Weighted clusters for the spin-1/2 Heisenberg model in a field on the simplex-decorated NbO net, J = (1, 1, 1), h = 1.5

Spins 1/2 sit on the infinite NbO net with every site replaced by a fully connected group of sites, one for each of its bonds. Its 3D cell has twelve sites (A1 to A12), and A7(−1,−1,0) is A7 shifted by (−1,−1,0) cells. Each cell's 24 bonds form three symmetry classes:
class 1, J₁ = 1: A1–A3, A1–A4, A2–A3, A2–A4, A5–A6, A5–A8, A6–A7, A7–A8, A9–A10, A9–A12, A10–A11, A11–A12 (making squares)
class 2, J₂ = 1: A1–A2, A3–A4, A5–A7, A6–A8, A9–A11, A10–A12 (making dimers)
class 3, J₃ = 1: A1–A7(−1,−1,0), A2–A5, A3–A9, A4–A11(−1,0,−1), A6–A10(0,1,0), A8–A12(0,0,−1) (making dimers)
H = Σ J Sᵢ·Sⱼ − h Σ Sᶻᵢ counts each bond once, with h = 1.5 and ħ = 1. Bound the ground-state energy per site, e.

Bounds are rounded outwards (lower ones down, upper ones up), and a tiny safety margin can shift even round values. Gaps and percentages come from the printed numbers.

Let c₁, c₂, c₃ be the means of ⟨S·S⟩ over each class and m that of ⟨Sᶻ⟩ over the sites. Then e = c₁ + 0.5 c₂ + 0.5 c₃ − 1.5 m. Let each bond take the field 0.375 |J| from each end. One bond splits by its total Sᶻ, with levels −0.75, 0.25, −0.125, 0.625. Term by term, e ≥ −2 × 0.75 = −1.5000.

Any state bounds e from above. These repeat a unit along the given cell vectors, perhaps with commuting or disjoint gates on top, so that interval arithmetic can evaluate them on the infinite lattice.
optimized unit | repeated by | e ≤
twelve unentangled spins | (1,0,0) (0,1,0) (0,0,1) | −0.4375 + 10⁻⁶
twelve spins with 24 commuting gates exp(−iθSᶻSᶻ), one a bond, in local axes | (1,0,0) (0,1,0) (0,0,1) | −0.5336
one 12-site cluster | (1,0,0) (0,1,0) (0,0,1) | −0.5352
one 12-site cluster joined by three 4-site gates | (1,0,0) (0,1,0) (0,0,1) | −0.5663

For Anderson's cluster bound, spread one cell's total couplings, 12 for c₁, 6 for c₂, 6 for c₃ and −18 for m, over the matching terms in a cluster, to make an operator W. Averaged over its symmetry copies, ⟨W⟩ = 12e in the ground state, so e ≥ λ/12 for its lowest eigenvalue λ. The weights can be tuned, and other terms added with weights that cancel over equivalent places, since neither changes that average. These are six of 50 clusters tried with tuned weights, each the best trade-off of bound and simplicity in its size range, except V, picked as a weaker contrast:
I, a class-1 bond with its four neighbours: A1, A3, A2, A4, A9, A7(−1,−1,0)
II, a tetrahedron with its four neighbours: A1, A2, A3, A4, A5, A9, A7(−1,−1,0), A11(−1,0,−1)
III, a class-2 bond with its four neighbours and four further sites: A1, A2, A3, A4, A5, A7(−1,−1,0), A9, A11(−1,0,−1), A7, A5(−1,−1,0)
IV, a tetrahedron with its four neighbours and four further sites: A1, A2, A3, A4, A5, A9, A7(−1,−1,0), A11(−1,0,−1), A7, A11, A5(−1,−1,0), A9(−1,0,−1)
V, a class-3 bond with its six neighbours and four further sites: A1, A7(−1,−1,0), A2, A5(−1,−1,0), A3, A4, A6(−1,−1,0), A8(−1,−1,0), A9, A10(−1,0,0), A11(−1,0,−1), A12(−1,−1,−1)
VI, a class-3 bond with its six neighbours and six further sites: A1, A7(−1,−1,0), A2, A5(−1,−1,0), A5, A2(−1,−1,0), A3, A4, A6(−1,−1,0), A8(−1,−1,0), A9, A10(−1,0,0), A11(−1,0,−1), A12(−1,−1,−1)

The table has certified lower bounds on e, with the number of free weights in brackets. The gap is from a row's best bound to the best trial state's energy, relative to that energy's magnitude, 0.5663.
cluster | sites | bonds by class | equal weights | tuned weights | added pair terms | added three-site terms | gap | seconds
I | 6 | 4+2+2 | −0.7598 | −0.6480 (4) | −0.6468 (10) | −0.6463 (24) | 14% | 0.3
II | 8 | 4+2+4 | −0.7791 | −0.6063 (1) | none free | none free | 7.1% | 0.7
III | 10 | 4+4+4 | −0.8553 | −0.6063 (7) | −0.6062 (21) | −0.6061 (65) | 7.0% | 3
IV | 12 | 4+6+4 | −0.9048 | −0.6063 (3) | −0.6062 (7) | −0.6060 (15) | 7.0% | 4
V | 12 | 8+4+5 | −0.7111 | −0.6126 (6) | −0.6087 (18) | −0.6034 (60) | 6.6% | 7
VI | 14 | 8+4+7 | −0.7365 | −0.5996 (8) | −0.5988 (30) | not run | 5.7% | 12
On VI, tuned weights close 80% of the gap from −0.7365 and added pair terms 0.47%.

Number the sites of VI from 1 to 14. Each row's terms share its weight evenly.
for | terms | equal weight | mean in a ground state of that W | tuned weight
c₁ | 1–7, 1–8, 2–9, 2–10 | 6 | −0.217 | 6.48
c₁ | 3–7, 3–8, 4–9, 4–10 | 6 | −0.233 | 5.52
c₂ | 1–3, 2–4 | 3 | −0.217 | 3.24
c₂ | 7–8, 9–10 | 3 | −0.233 | 2.76
c₃ | 1–2 | 6/7 | −0.109 | 2.14
c₃ | 3–5, 4–6 | 12/7 | −0.162 | 1.29
c₃ | 7–11, 8–13, 9–12, 10–14 | 24/7 | −0.162 | 2.57
m | 1, 2 | −18/7 | 0.141 | −5.47
m | 3, 4 | −18/7 | −0.009 | −3.47
m | 5, 6 | −18/7 | 0.461 | −0.71
m | 7, 8, 9, 10 | −36/7 | −0.009 | −6.94
m | 11, 12, 13, 14 | −36/7 | 0.461 | −1.41
Equal weights let m be −0.009 on site 7 but 0.461 on the equivalent site 11. Tuning gives these two terms the weights −1.7 and −0.35, and both means become 0.158 in a mixture of the tuned W's lowest states. For total Sᶻ = 0, 1, 2, 3, 4, W's lowest levels are −7.1715, −7.1840, −7.1946, −7.1945, −7.0106, and no other sector goes below the least of them. With these rounded weights, interval Cholesky factorization proves W ≥ −7.1946, so e ≥ −0.5996.

The best lower bound is the table's entry for VI with added pair terms, whose certificate isn't printed. So −0.5988 ≤ e ≤ −0.5663, which is 0.1288 to 0.1613 below the unentangled state's −0.4375. Diagonalizing 12 sites with periods (1,0,0) (0,1,0) (0,0,1) gives an uncertified −0.5937.
uncertified mean | optimum of cluster VI | best trial state | difference × coefficient in e
c₁ | −0.1232 | −0.2319 | −0.1087
c₂ | −0.1222 | 0.1520 | 0.1371
c₃ | −0.3527 | −0.3287 | 0.0120
m | 0.1588 | 0.1641 | −0.0080
The last column adds up to 0.0324, which differs from cluster VI's gap of 0.0325 owing to rounding.

Retuning cluster II, without added terms, at other values of h gives these bounds, beside its uncertified means:
h | e ≥ | c₁ | c₂ | c₃ | m
0 | −0.5350 | −0.17 | −0.17 | −0.57 | 0.00
0.5 | −0.5350 | −0.17 | −0.17 | −0.57 | 0.00
1 | −0.5524 | −0.17 | −0.17 | −0.46 | 0.07
2 | −0.7031 | −0.07 | −0.07 | −0.25 | 0.23
2.5 | −0.8285 | −0.03 | −0.03 | −0.17 | 0.28
3.5 | −1.2501 | 0.25 | 0.25 | 0.25 | 0.50
Used as a trial state at another h, the original ground state has energy e + (−m)(h − 1.5), which can't be below that row's bound. Since e ≤ −0.5663, h = 2.5 gives m ≤ (−0.8285 + 0.5663)/(−1) ≤ 0.263 and h = 0.5 gives m ≥ (−0.5350 + 0.5663)/1 ≥ 0.031.